Grand potential of free fermions on the PtS net with two types of bond at T = 1/2

The infinite PtS net has sites A, B, C and D in each cell (r₁,r₂,r₃). With a bare letter meaning cell 0, the bonds of type 1 are the translates of A–B, A–B(−1,0,0), B–C and B–C(0,−1,0); those of type 2 are the translates of A–D(0,0,−1), A–D(−1,0,−1), C–D and C–D(0,1,0). Spinless fermions hop with the one-particle matrix h, whose elements are −3 on type 1 and −1 on type 2, with site energies 0 on A, C, D and 2 on B measured from the chemical potential. With Boltzmann's constant 1, bound W = 1/4 − T ln 2 − Ω, where Ω is the grand potential per site.

Bounds are rounded outwards (lower ones down, upper ones up), and the gaps between them come from the printed numbers.

Over h's eigenvalues ε, Ω = ⟨ε⟩/2 − T⟨ln 2cosh(ε/2T)⟩. So W is the mean of g(x) = (1/2) ln cosh(√x) over the spectrum of x = h². As a sum of T ln(1 + x/ν²) over Matsubara frequencies ν, g has derivatives of alternating sign. The absolute entries of h map the site weights (2, 3, 2, 1) to (20, 30, 20, 8), at most 10 times as much, so x ≤ 100.

Summing the squares in a row of hᵏ gives the diagonal of h²ᵏ.
At A and C, h²: 2×3² + 2×1² = 20; h⁴: 20² + 2×10² + 4×9² + 2×6² + 4×1² = 1000; h⁶: 2×156² + 36² + 2×32² + 2×30² + 4×27² + 8×18² + 2×10² + 4×9² + 2×6² + 4×3² + 4×1² = 59960.
At B, h²: 4×3² + 2² = 40; h⁴: 40² + 4×9² + 6×6² + 4×3² = 2176; h⁶: 4×156² + 152² + 4×36² + 4×30² + 8×27² + 2×12² + 8×6² + 8×3² = 135712; h⁸: 2176² + 4×792² + 4×582² + 2×324² + 4×192² + 4×162² + 4×114² + 8×108² + 4×90² + 4×60² + 2×36² + 12×30² + 8×18² + 4×12² + 8×9² + 8×6² = 9270904.
At D, h²: 4×1² = 4; h⁴: 2×6² + 4² + 4×3² + 4×1² = 128; h⁶: 4×32² + 4×18² + 2×12² + 4×10² + 8×9² + 4×6² + 8×1² = 6880; h⁸: 2×324² + 4×192² + 128² + 4×60² + 4×54² + 4×44² + 6×36² + 12×30² + 20×18² + 4×10² + 8×9² + 4×2² = 433720.

For k = 0, 1, …, the moments mₖ = ⟨xᵏ⟩ begin 1, 21, 1076, 65628, 4423416, 319887896, 24361305488, 1928369439920. The means of (100 − x)xᵏ begin 79, 1024, 41972, 2139384, 122453704, 7627484112.

A Gauss, Radau or Lobatto rule replaces the spectrum by a few weighted nodes with the same moments up to order K, fixing none, one or both ends of x's range as nodes. The others are the roots of a polynomial that is orthogonal under the weight which vanishes at those ends. The rule integrates a Hermite interpolant of g, whose remainder has one sign, so rules with a node at 0 give lower bounds and the others upper bounds.
K = 1: Lobatto gives (79/100) g(0) + (21/100) g(100), so W ≥ 0.977.
   Gauss gives g(21), so W ≤ 1.945.
K = 2: Radau gives (635/1076) g(0) + (441/1076) g(1076/21), so W ≥ 1.324.
   Radau gives 0.9076 g(1024/79) + (635/6876) g(100) ≈ 1.320 + 0.430, so W ≤ 1.750.
K = 3: Lobatto gives 0.5402 g(0) + 0.42335 g(40.988) + 0.03648 g(100) ≈ 0 + 1.208 + 0.170, so W ≥ 1.378.
   Gauss, from the roots of 635x² − 43032x + 220412, gives 0.7276 g(5.582) + 0.2724 g(62.19) ≈ 0.611 + 0.980, so W ≤ 1.591.
K = 4: Radau, from the roots of 55103x² − 5569002x + 113140308, gives 0.4904 g(0) + 0.3610 g(28.17) + 0.14858 g(72.900) ≈ 0 + 0.8329 + 0.5828, so W ≥ 1.415.
   Radau, from the roots of 566803x² − 31508002x + 107270108, gives 0.66170 g(3.6433) + 0.31716 g(51.946) + 0.02114 g(100) ≈ 0.4094 + 1.0330 + 0.0984, so W ≤ 1.541.

Gaps are relative to the last row's midpoint, W ≈ 1.47, and some odd K are skipped.
K | W ≥ | W ≤ | gap/W
5 | 1.431 | 1.506 | 5.1%
6 | 1.445 | 1.493 | 3.3%
7 | 1.452 | 1.483 | 2.1%
8 | 1.458 | 1.479 | 1.4%
10 | 1.4645 | 1.4735 | 0.61%
12 | 1.4666 | 1.4708 | 0.29%
14 | 1.4676 | 1.4696 | 0.14%
These rules and 14 exact moments took 0.5 s. The high-temperature series begins 21/4 − 269/6 + 3646/5 − 3133253/210 ≈ −14231, with growing terms. Over a range of T, K = 8 gives:
T | W ≥ | W ≤
2 | 0.940410 | 0.940425
1 | 1.2557 | 1.2575
1/2 | 1.458 | 1.479
1/4 | 1.567 | 1.627
1/8 | 1.622 | 1.712

Now reverse the hopping's sign on the bonds A–B and C–D(0,1,0) and their translates.
At A and C, h²: 2×3² + 2×1² = 20; h⁴: 20² + 4×9² + 2×8² + 2×6² + 4×1² = 928; h⁶: 2×150² + 36² + 4×27² + 2×24² + 6×18² + 2×14² + 4×9² + 2×8² + 4×3² + 4×1² = 53192.
At B, h²: 4×3² + 2² = 40; h⁴: 40² + 4×9² + 4×6² + 4×3² = 2104; h⁶: 152² + 4×150² + 4×36² + 8×27² + 4×24² + 4×6² + 8×3² = 126640.
At D, h²: 4×1² = 4; h⁴: 4² + 4×3² + 4×1² = 56; h⁶: 4×14² + 8×9² + 4×8² + 4×6² + 8×1² = 1840.
The moments become 1, 21, 1004, 58716, 3814872, 266196776, …, first differing at m₂. With the same K for both models, it takes K = 6 to prove that this lowers Ω, by W ≥ 1.520 against the old bound, W ≤ 1.493.